Is there a complete gap above band 2 of a centred rectangular lattice with plane group c2mm?

An atom in the infinite continuum has H = −∇² + V with

V = −6 cos x cos y.

The coordinates are the phases bᵢ·r of the conventional cell's reciprocal basis, so ∇² = ∂x² + 2∂y², with energies in units of ħ²b₁²/2m. Reciprocal vectors G = (h, j) have integer entries with h + j even, and |G|² = h² + 2j². Bound Δ = min E₃(k) − max E₂(k), over the whole Brillouin zone of the primitive cell.

Bounds are rounded outwards (lower ones down, upper ones up), and squared distances are rounded up. Percentages and bounds on Δ come from the printed numbers, unless marked “before rounding” or “by slope”.

Term by term, V ≥ v = −(6×1) = −6. Treated as separate oscillators (uncertified), the wells give Δ ≈ 1.4.

well at (in units of π) | per primitive cell | V | curvatures κ | quanta √(2κ) | lowest level
(0, 0) | 1 | −6.00 | 6.00, 12.0 | 3.46, 4.90 | −1.82

Symmetry and time reversal leave 1/4 of the zone, a quadrilateral with corners Γ = (0, 0), (1, 0), (1, 1/4) and (0, 3/4), where |k|² ≤ 9/8. Plane waves up to a cutoff give upper bounds. On the rest H(k) ≥ d(G) = (|G| − |k|max)² − 6. If every d exceeds 2.1, subtracting Σ V|G⟩⟨G|V/(d − 2.1) over them (Schur) gives a lower matrix, whose levels below 2.1 are lower bounds at every k. Where a coarse search puts the edges, the two matrices give:

G² up to | waves | least d | E₂ at Γ | E₃ at (1, 1/4)
8 | 9 | (√11 − 1.06)² − 6 ≈ −0.9 | ≤ 1.321, no lower bound | ≤ 1.684, no lower bound
19 | 23 | (√24 − 1.06)² − 6 ≈ 8.7 | [0.947, 0.961] | [1.299, 1.316]
44 | 51 | (√48 − 1.06)² − 6 ≈ 28.4 | [0.956081, 0.956088] | [1.308412, 1.308445]

With 51 waves, the symmetry points and corners show that Δ ≤ 1.309 − 0.956 = 0.353:

k | levels for V = 0 | lower bands, roughly | E₂ | E₃
Γ | 0, 3 (×4) | −2.30 | [0.956, 0.957] | [1.962, 1.963]
(1/2, 1/2) | 3/4 (×2), 11/4 (×2) | −2.22 | [0.372, 0.373] | [1.710, 1.711]
(1, 0) | 1 (×2), 2 (×2) | −2.16 | [0.096, 0.097] | [1.335, 1.336]
(1, 1/4) | 9/8 (×3) | −2.18 | [0.185, 0.186] | [1.308, 1.309]

In between, use that H(k) − |k|² is affine in k. Cut the domain into six cells and freeze the two lowest states of each centre. Their top Ritz value is at least E₂ and convex in k, so the corners prove E₂ ≤ 1.471:

corners | top Ritz value there
Γ, (1/2, 1/8), (1/2, 1/2) | 1.371, 0.514, 0.502
Γ, (1/2, 1/2), (0, 3/8) | 1.342, 0.544, 0.726
Γ, (1, 0), (1/2, 1/8) | 1.471, 0.358, 0.445
(0, 3/8), (1/2, 1/2), (0, 3/4) | 0.684, 0.600, 0.312
(1/2, 1/8), (1, 0), (1, 1/4) | 0.541, 0.137, 0.221
(1/2, 1/8), (1, 1/4), (1/2, 1/2) | 0.470, 0.351, 0.561

For E₃, cut the domain afresh, and in each cell add to the lower matrix a large multiple of the projector on the centre's two lowest states. That has rank two, so the least eigenvalue μ is still at most E₃. For any point c, μ − |k − c|² is concave in k, so its least value at the corners bounds the whole cell. With rounded entries this gives E₃ ≥ 1.162:

corners | μ there | c | squared distance to c | least difference
Γ, (1/2, 1/8), (1/2, 1/2) | 1.819, 1.530, 1.574 | (0.43, 0.28) | 0.342, 0.053, 0.102 | 1.472
Γ, (1/2, 1/2), (0, 3/8) | 1.804, 1.634, 1.380 | (0.02, 0.38) | 0.290, 0.260, 0.001 | 1.374
Γ, (1, 0), (1/2, 1/8) | 1.765, 1.326, 1.544 | (0.72, 0) | 0.519, 0.079, 0.080 | 1.246
(0, 3/8), (1/2, 1/2), (0, 3/4) | 1.387, 1.675, 1.169 | (0, 0.71) | 0.225, 0.339, 0.004 | 1.162
(1/2, 1/8), (1, 0), (1, 1/4) | 1.556, 1.296, 1.273 | (1, 0.15) | 0.252, 0.045, 0.020 | 1.251
(1/2, 1/8), (1, 1/4), (1/2, 1/2) | 1.519, 1.228, 1.603 | (1, 1/4) | 0.282, 0, 0.375 | 1.228

Conversely, E₂ ≥ 0.956081 at Γ and E₃ ≤ 1.305951 at about (0, 0.697), found by the bisection below, so Δ ≤ 0.349870. The slack is the distance to that, as a share of its size. Now bisect the worst cell repeatedly, each half keeping its parent's bound if that is better. Here the corner values and distances aren't rounded. For comparison, the last column uses only that √(E + 6) has slope at most 1 in k, with at least as many cells.

cells | max E₂ ≤ | min E₃ ≥ | Δ ≥ | slack | time | Δ ≥, by slope
2 + 2 | 1.653 | 0.520 | −1.133 | 424% | 12 ms | −6.202
6 + 6 | 1.471 | 1.166 | −0.305 | 187% | 48 ms | −4.204
24 + 24 | 0.974 | 1.300 | 0.326 | 6.8% | 0.2 s | −1.688
100 + 100 | 0.956088 | 1.305870 | 0.349782 | 0.025% | 0.9 s | −0.335

So 0.349782 ≤ Δ ≤ 0.349870, and the gap is complete. Before rounding, the cutoff's uncertainty in the two levels behind the upper bound makes up nearly all of this interval. Discarding the cells whose bounds rule them out puts the maximum within 0.0042 of Γ and the minimum within 0.14 of (0, 0.697), up to symmetry, so the gap is indirect. The symmetry points and corners alone overestimate Δ by at least 1.308 − 0.957 − 0.3499 = 0.0011. The oscillator estimate is about 4.0 times the gap.

The same proof at other depths gives:

V scaled by | max E₂ | min E₃ | Δ
0.25 | [2.752, 2.753] | [1.468, 1.469] | [−1.285, −1.283]
0.5 | [2.241, 2.242] | [1.590, 1.591] | [−0.652, −0.650]
0.75 | [1.629, 1.630] | [1.525, 1.526] | [−0.105, −0.103]
1 | [0.956081, 0.956088] | [1.305870, 1.305951] | [0.349782, 0.349870]

The gap opens between 0.75 and 1 times this depth.